The vorticity at which a superconducting ring nucleates in a non-uniform field

The linearized Ginzburg–Landau operator H = (−i∇ − A)² acts on the continuum ring 2/3 < r < 1, with ψ = 0 at r = 2/3 and ∂ψ/∂r = −2ψ at r = 1. The field is B = 6 + 12r², in the hole too, so A_φ = 3r + 3r³. Which angular factor e^(imφ) has the lowest level E, and what is E?

Bounds are rounded outwards (lower ones down, upper ones up). Gaps come from the printed numbers.

The enclosed flux is Φ = 3r² + 3r⁴ quanta, and sector m has the potential (m − Φ)²/r². Since 52/27 ≤ Φ ≤ 6, any m < 1 or m > 6 has a higher potential everywhere than the nearer of those two, and can't be lowest. Put r = 2/3 + (1/3)x and call the radial function f(x). For f > 0 obeying the boundary conditions, a sector's lowest level lies within the range of Hf/f (Barta). When its numerator and denominator are expanded in x^j(1 − x)^(n − j), with n the larger degree, Hf/f is a weighted mean of the ratios of their coefficients. Numerical solutions suggest separating the sectors at 31.7.

m = 4: Hf = [−(2916 + 2916x + 729x²)f″ − (1458 + 729x)f′ + (3136 − 7616x + 928x² + 3592x³ + 2065x⁴ + 664x⁵ + 130x⁶ + 16x⁷ + x⁸)f]/(324 + 324x + 81x²), with f′(1) = −(2/3)f(1).
  f = x(28 − 7x − 9x² − 7x³ + 9x⁴ − 2x⁵), f′ = 28 − 14x − 27x² − 28x³ + 45x⁴ − 12x⁵,
  Hf/f = (286096 + 226986x − 128991x² − 193210x³ + 134291x⁴ − 57015x⁵ − 21153x⁶ + 9579x⁷ + 5499x⁸ + 785x⁹ − 279x¹⁰ − 123x¹¹ − 23x¹² − 2x¹³)/(9072 + 6804x − 2916x² − 5751x³ − 81x⁴ + 1701x⁵ + 81x⁶ − 162x⁷).
The ratios are 286096/9072 ≈ 31.54, 3946234/124740 ≈ 31.64, 24910329/786348 ≈ 31.68, 95192421/3005829 ≈ 31.67, 245603246/7765389 ≈ 31.63, 451737261/14304681 ≈ 31.58, 609318621/19314693 ≈ 31.55, 610053390/19340775 ≈ 31.54, 453042288/14353767 ≈ 31.56, 246136806/7793739 ≈ 31.58, 94888341/3008259 ≈ 31.54, 24503877/781488 ≈ 31.36, 3783510/122472 ≈ 30.89, 262440/8748 ≈ 30.00, all below 31.7.

m = 1: Hf = [−(2916 + 2916x + 729x²)f″ − (1458 + 729x)f′ + (625 + 3400x + 6274x² + 4888x³ + 2227x⁴ + 664x⁵ + 130x⁶ + 16x⁷ + x⁸)f]/(324 + 324x + 81x²).
  f = x(8 − 2x − 6x² + 3x³), f′ = 8 − 4x − 18x² + 12x³,
  Hf/f = (121640 + 58026x − 43464x² − 26961x³ − 19404x⁴ − 9648x⁵ + 1014x⁶ + 2565x⁷ + 1188x⁸ + 292x⁹ + 42x¹⁰ + 3x¹¹)/(2592 + 1944x − 1944x² − 1134x³ + 486x⁴ + 243x⁵).
The ratios are 121640/2592 ≈ 46.93, 1396066/30456 ≈ 45.84, 7226996/160056 ≈ 45.15, 22263633/496530 ≈ 44.84, 45304524/1010070 ≈ 44.85, 63831780/1414341 ≈ 45.13, 63369594/1390608 ≈ 45.57, 44146701/959931 ≈ 45.99, 21022416/456030 ≈ 46.10, 6458940/142155 ≈ 45.44, 1137240/26244 ≈ 43.33, 85293/2187 ≈ 39.00, all above 31.7.

m = 2: Hf = [−(2916 + 2916x + 729x²)f″ − (1458 + 729x)f′ + (4 − 272x + 4492x² + 4456x³ + 2173x⁴ + 664x⁵ + 130x⁶ + 16x⁷ + x⁸)f]/(324 + 324x + 81x²).
  f = x(36 − 9x − 20x² + 8x³), f′ = 36 − 18x − 60x² + 32x³,
  Hf/f = (402552 + 173880x − 31292x² + 32148x³ − 53892x⁴ − 48837x⁵ − 9108x⁶ + 3510x⁷ + 2604x⁸ + 711x⁹ + 108x¹⁰ + 8x¹¹)/(11664 + 8748x − 6480x² − 4617x³ + 972x⁴ + 648x⁵).
The ratios are 402552/11664 ≈ 34.51, 4601952/137052 ≈ 33.58, 23847868/722520 ≈ 33.01, 73996200/2255283 ≈ 32.81, 152784540/4629636 ≈ 33.00, 220339359/6559704 ≈ 33.59, 226220418/6542532 ≈ 34.58, 165003723/4590270 ≈ 35.95, 83521044/2218428 ≈ 37.65, 27812808/702756 ≈ 39.58, 5450004/131220 ≈ 41.53, 472392/10935 ≈ 43.20, all above 31.7.

m = 3: Hf = [−(2916 + 2916x + 729x²)f″ − (1458 + 729x)f′ + (841 − 3944x + 2710x² + 4024x³ + 2119x⁴ + 664x⁵ + 130x⁶ + 16x⁷ + x⁸)f]/(324 + 324x + 81x²).
  f = x(44 − 11x − 26x² + 11x³), f′ = 44 − 22x − 78x² + 44x³,
  Hf/f = (556052 + 32997x − 137720x² + 130737x³ − 64872x⁴ − 68907x⁵ − 12414x⁶ + 5319x⁷ + 3792x⁸ + 1003x⁹ + 150x¹⁰ + 11x¹¹)/(14256 + 10692x − 8424x² − 5751x³ + 1458x⁴ + 891x⁵).
The ratios are 556052/14256 ≈ 39.00, 6149569/167508 ≈ 36.71, 30775110/882576 ≈ 34.87, 92124702/2751813 ≈ 33.48, 183479904/5639706 ≈ 32.53, 255394539/7974045 ≈ 32.03, 253391652/7933140 ≈ 31.94, 178864524/5550201 ≈ 32.23, 87713280/2674458 ≈ 32.80, 28294677/844911 ≈ 33.49, 5358150/157464 ≈ 34.03, 446148/13122 ≈ 34.00, all above 31.7.

m = 5: Hf = [−(2916 + 2916x + 729x²)f″ − (1458 + 729x)f′ + (6889 − 11288x − 854x² + 3160x³ + 2011x⁴ + 664x⁵ + 130x⁶ + 16x⁷ + x⁸)f]/(324 + 324x + 81x²).
  f = x(92 − 23x − 11x² − 46x³ + 37x⁴ − 7x⁵), f′ = 92 − 46x − 33x² − 184x³ + 185x⁴ − 42x⁵,
  Hf/f = (960380 + 720327x − 102488x² − 1161030x³ + 895138x⁴ − 262812x⁵ − 123375x⁶ + 21570x⁷ + 20037x⁸ + 4312x⁹ − 585x¹⁰ − 364x¹¹ − 75x¹² − 7x¹³)/(29808 + 22356x − 3564x² − 20331x³ − 3807x⁴ + 5994x⁵ + 729x⁶ − 567x⁷).
The ratios are 960380/29808 ≈ 32.22, 13205267/409860 ≈ 32.22, 83451076/2589732 ≈ 32.22, 319921864/9941049 ≈ 32.18, 828791638/25827903 ≈ 32.09, 1531207485/47897892 ≈ 31.97, 2075365521/65152269 ≈ 31.85, 2089419273/65743974 ≈ 31.78, 1562207526/49166757 ≈ 31.77, 856096695/26890218 ≈ 31.84, 333710928/10445679 ≈ 31.95, 87391062/2727189 ≈ 32.04, 13725612/428652 ≈ 32.02, 971028/30618 ≈ 31.71, all above 31.7.

m = 6: Hf = [−(2916 + 2916x + 729x²)f″ − (1458 + 729x)f′ + (12100 − 14960x − 2636x² + 2728x³ + 1957x⁴ + 664x⁵ + 130x⁶ + 16x⁷ + x⁸)f]/(324 + 324x + 81x²).
  f = x(12 − 3x − 5x³ + 2x⁴), f′ = 12 − 6x − 20x³ + 10x⁴,
  Hf/f = (162696 − 32112x + 100728x² − 92756x³ + 77850x⁴ − 14643x⁵ − 19344x⁶ − 4527x⁷ + 558x⁸ + 675x⁹ + 180x¹⁰ + 27x¹¹ + 2x¹²)/(3888 + 2916x − 1863x³ − 972x⁴ + 243x⁵ + 162x⁶).
The ratios are 162696/3888 ≈ 41.85, 1920240/49572 ≈ 38.74, 10485432/288684 ≈ 36.32, 34941484/1013877 ≈ 34.46, 79011846/2387961 ≈ 33.09, 127614573/3966975 ≈ 32.17, 150914691/4757859 ≈ 31.72, 131647194/4143393 ≈ 31.77, 84027942/2594997 ≈ 32.38, 38208348/1137321 ≈ 33.60, 11707740/330237 ≈ 35.45, 2157840/56862 ≈ 37.95, 179334/4374 ≈ 41.00, all above 31.7.

So the ground state has m = 4. Polynomials fitted to flatten Hf/f about the numerical energies, checked exactly, for it and for m = 5, which lies about 0.624 higher:
degree | E ≥ | E ≤ | m = 5 level ≥ | ≤ | E's gap/splitting | seconds
3 | 24 | 47 | 27 | 44 | 37 | 0.006
4 | 28.6 | 38.0 | 27 | 43 | 15 | 0.02
6 | 31.22 | 31.36 | 31.83 | 32.00 | 0.22 | 0.02
8 | 31.2840 | 31.2908 | 31.904 | 31.919 | 0.011 | 0.03
11 | 31.2873790 | 31.2873882 | 31.911475 | 31.911509 | 1.5e-5 | 0.04
15 | 31.2873835432 | 31.2873835473 | 31.911492128 | 31.911492144 | 6.6e-9 | 0.05

The candidate sectors' lowest levels are about 44.450 (m = 1), 37.529 (m = 2), 33.150 (m = 3), 31.287 (m = 4), 31.911 (m = 5) and 34.988 (m = 6).

The lowest sector as B is scaled:
factor | m | lower | upper
0.3 | 1 | 30.2393 | 30.2394
0.55 | 2 | 30.5354 | 30.5355
0.85 | 4 | 31.0779 | 31.0780
1 | 4 | 31.2873 | 31.2874
1.1 | 5 | 31.5880 | 31.5881